Stretching zero-point energy of HPO

Consider the 2 bonds of HPO, leaving out all other motion: 1 is O–P (1.483 Å, a = 2.02 Å⁻¹); 2 is P–H (1.467 Å, a = 1.66 Å⁻¹). With Δrᵢ a bond's extension and aᵢ its Morse parameter, let xᵢ = aᵢΔrᵢ ∈ ℝ, pᵢ = −i∂/∂xᵢ and yᵢ = 1 − exp(−xᵢ). Wilson's kinetic matrix and B3LYP/def2-TZVPP force constants, rounded and without couplings under 0.4%, give symmetric matrices g and f. In cm⁻¹, H = p·gp + y·fy, with

p·gp = 6.52p₁² + 47.6p₂² − 0.91p₁p₂,
y·fy = 58700y₁² + 23000y₂² + 4600y₁y₂.

Bound its lowest eigenvalue E. All claims are about this model, not about experiment.

Bounds, including any figure marked "at least" or "at most", are rounded outwards (lower ones down, upper ones up); within lower bounds, ε and d·η/2 are rounded up, and the bonds' energies down, while the full N is shrunk slightly. The percentages below come from the printed numbers.

Uncoupled, each bond would be a Morse oscillator with energy √(gᵢᵢfᵢᵢ) − gᵢᵢ/4, in all 617.0169 + 1034.4269 = 1651.4438. Since |2gᵢⱼpᵢpⱼ| ≤ ε(gᵢᵢpᵢ² + gⱼⱼpⱼ²) for ε = |gᵢⱼ|/√(gᵢᵢgⱼⱼ), and likewise for f, paying for the cross terms leaves the shares (0.974, 0.974) of the gᵢᵢ and (0.937, 0.937) of the fᵢᵢ. So E ≥ 589.41 + 987.98 = 1577.39, and with one quantum in bond 1 the next level is at least 2746.71.

Completing a square with any vector field F(x) gives p·gp ≥ div F − F·g⁻¹F. Take F = N(y − η) for a matrix N with diagonal d, so that div F = Σdᵢ(1 − yᵢ), and put η = f⁻¹d/2. What remains is a quadratic form, and

E ≥ tr N − d·η/2 whenever f − Nᵀg⁻¹N ⪰ 0.

For N = diag(603.2, 1030.5) that matrix has the pivots 2860, 1.36, and E ≥ 1633.7 − 12.62. The choice N = √(gf) makes the matrix vanish. Its trace is half the sum of the harmonic frequencies 1234.7, 2092.2, which before their rounding is at least 1663.4527. It has d = (617.69, 1045.76) and η = (0.00439, 0.0223), whose unrounded values give d·η/2 ≤ 13.0129. A rounded version that passes the test exactly is N = [617.68, 2.72; 49.76, 1045.75], which gives 1650.417.

From above, take the product of exp(−bᵢ(1 − mᵢ)xᵢ + bᵢyᵢ), with b = (94.88, 21.98) and means ⟨y⟩ = m = (0.0044, 0.0223). Its energy is 819.41 (kinetic) + 819.51 (variances) + 13.03 (m·fm). Ritz's method multiplies it by polynomials in y. Each distance below is to the best opposite bound, 1650.446628 or 1650.446634, relative to the anharmonic correction 13.0129.

method | bound | distance | time
N diagonal | ≥ 1621.08 | 226% | 20 ms
N full (4 entries) | ≥ 1650.4398 | 0.053% | 2 ms
degree 0 (1 function) | ≤ 1652.0 | 12% | 10 ms
degree 2 (6 functions) | ≤ 1650.467 | 0.16% | 10 ms
degree 4 (15 functions) | ≤ 1650.446717 | 0.00068% | 10 ms
degree 6 (28 functions) | ≤ 1650.446634 | 4.6×10⁻⁵% | 20 ms

Temple's inequality, with the variance 0.005741 at degree 6 and the next level's bound 2746.71, gives E ≥ 1650.446628. That beats the full N. So 1650.446628 ≤ E ≤ 1650.446634 for HPO, and the uncoupled value is too high by at least 0.99.

Relative to the diagonal, bonds 1 and 2 are coupled by −0.026 in g and 0.063 in f, and their y's have correlation −0.043 in the Ritz state. Ignoring it costs at most 30 from below (N diagonal) and at most 1.6 from above (a product).

For other masses, recalculate the full N, and the Ritz value at degree 6 with b and m adapted to the new g. A deuteron on bond 2 makes g₂₂ = 24.57 and 1361.3464 ≤ E ≤ 1361.3526.

Gaps and ratios use the printed bounds unless stated. Intermediate decimals and uncertified values are each rounded from full precision. The final lower bound is from Temple's inequality. The rounded N that is printed proves less.